A two-electron InN quantum dot in a magnetic field

Two electrons move in a continuous plane with ħω₀ = 3 meV of parabolic confinement and a perpendicular field of 4 T. InN is modelled by one band with m* = 0.07, dielectric constant 15 and |g*| = 1.7, taking 1 hartree = 27211.4 meV and μ_B = 0.057884 meV/T as exact. Is the ground state a singlet or a triplet?

Bounds on ε, on energies and on the fields at which levels change order are rounded outwards (lower ones down, upper ones up). Percentages come from the printed bounds.

In meV, ½ħω_c = 0.057884 × 4/0.07 = 3.3077, ħω = √(3² + 3.3077²) = 4.4655, and the effective hartree is 27211.4 × 0.07/15² = 8.4658. So the relative motion is p² + r²/4 + λ/r with λ = √(8.4658/4.4655) = 1.3769. If λ/r raises its lowest level of angular momentum m by ε, the energy is 4.4655(2 + m + ε) − 3.3077m, less 1.7 × 0.057884 × 4 = 0.3936 for the triplets of odd m. Only m ≥ 0 can win.

In the free state, Bazley gives ε ≥ min(λ/⟨r⟩, 2), and first order ε ≤ λ⟨r⟩/(2m + 1). The tangent 1/r ≥ 3/2a − r²/2a³ leaves an oscillator.
m | ⟨r⟩ | Bazley | a | tangent | first order
0 | √(π/2) | 1.098 | 1.7 | 1.2149 + 1(√0.4395 − 1), so 0.877 | 1.726
1 | (3/2)√(π/2) | 0.732 | 2.2 | 0.9388 + 2(√0.7414 − 1), so 0.660 | 0.863
2 | (15/8)√(π/2) | 0.585 | 2.6 | 0.7944 + 3(√0.8433 − 1), so 0.549 | 0.648

Now let f be that state times n powers of r. Rayleigh–Ritz gives upper bounds, and the inner projection λ/r ≥ λ|g⟩⟨g|r|g⟩⁻¹⟨g|, on the functions g = (free Hamiltonian − energy)f, gives lower ones.
m | at λ = 0 | simple bounds | n = 8
0 | 8.931 | [13.834, 16.639] | [14.70119, 14.70120]
1 | 9.695 | [12.963, 13.549] | [13.30042, 13.30043]
2 | 11.247 | [13.858, 14.141] | [14.04715, 14.04716]
The tangent at a = 2.9 puts m = 3 above 14.152 even with the Zeeman term, and rises by about 0.90 for each further m. So the ground state is the m = 1 triplet, with the m = 2 singlet 0.74672 to 0.74674 meV higher. The simple bounds already decide among the listed m.

The first five m have these energies at other fields, where a higher m may lie lower.
B (T) | ħω | λ | m = 0 | m = 1 | m = 2 | m = 3 | m = 4
0 | √(9 + 0²) = 3.000 | 1.680 | [10.522, 10.523] | [11.916, 11.917] | [14.280, 14.281] | [16.928, 16.929] | [19.700, 19.701]
1 | √(9 + 0.8269²) = 3.112 | 1.649 | [10.849, 10.850] | [11.384, 11.385] | [13.117, 13.118] | [14.945, 14.946] | [17.095, 17.096]
2 | √(9 + 1.654²) = 3.426 | 1.572 | [11.758, 11.759] | [11.557, 11.558] | [12.837, 12.838] | [14.034, 14.035] | [15.757, 15.758]
6 | √(9 + 4.961²) = 5.798 | 1.208 | [18.352, 18.353] | [15.981, 15.982] | [16.471, 16.472] | [16.213, 16.214] | [17.315, 17.316]
8 | √(9 + 6.6153²) = 7.2638 | 1.080 | [22.258, 22.259] | [19.049, 19.050] | [19.419, 19.420] | [18.711, 18.712] | [19.781, 19.782]
12 | √(9 + 9.9230²) = 10.367 | 0.9037 | [30.269, 30.270] | [25.609, 25.610] | [25.932, 25.933] | [24.506, 24.507] | [25.690, 25.691]

These selected pairs of levels provably change order:
m | n | between (T) | width/upper end | time
0 and 1 | 2 | 1.690 and 1.743 | 3.0% | 0.28 s
0 and 1 | 3 | 1.71036 and 1.71112 | 0.044% | 0.25 s
0 and 1 | 4 | 1.71050 and 1.71054 | 0.0023% | 0.23 s
0 and 1 | 6 | 1.71050 and 1.71051 | 0.00058% | 0.22 s
1 and 3 | 8 | 6.73552 and 6.73553 | 0.00015% | 0.25 s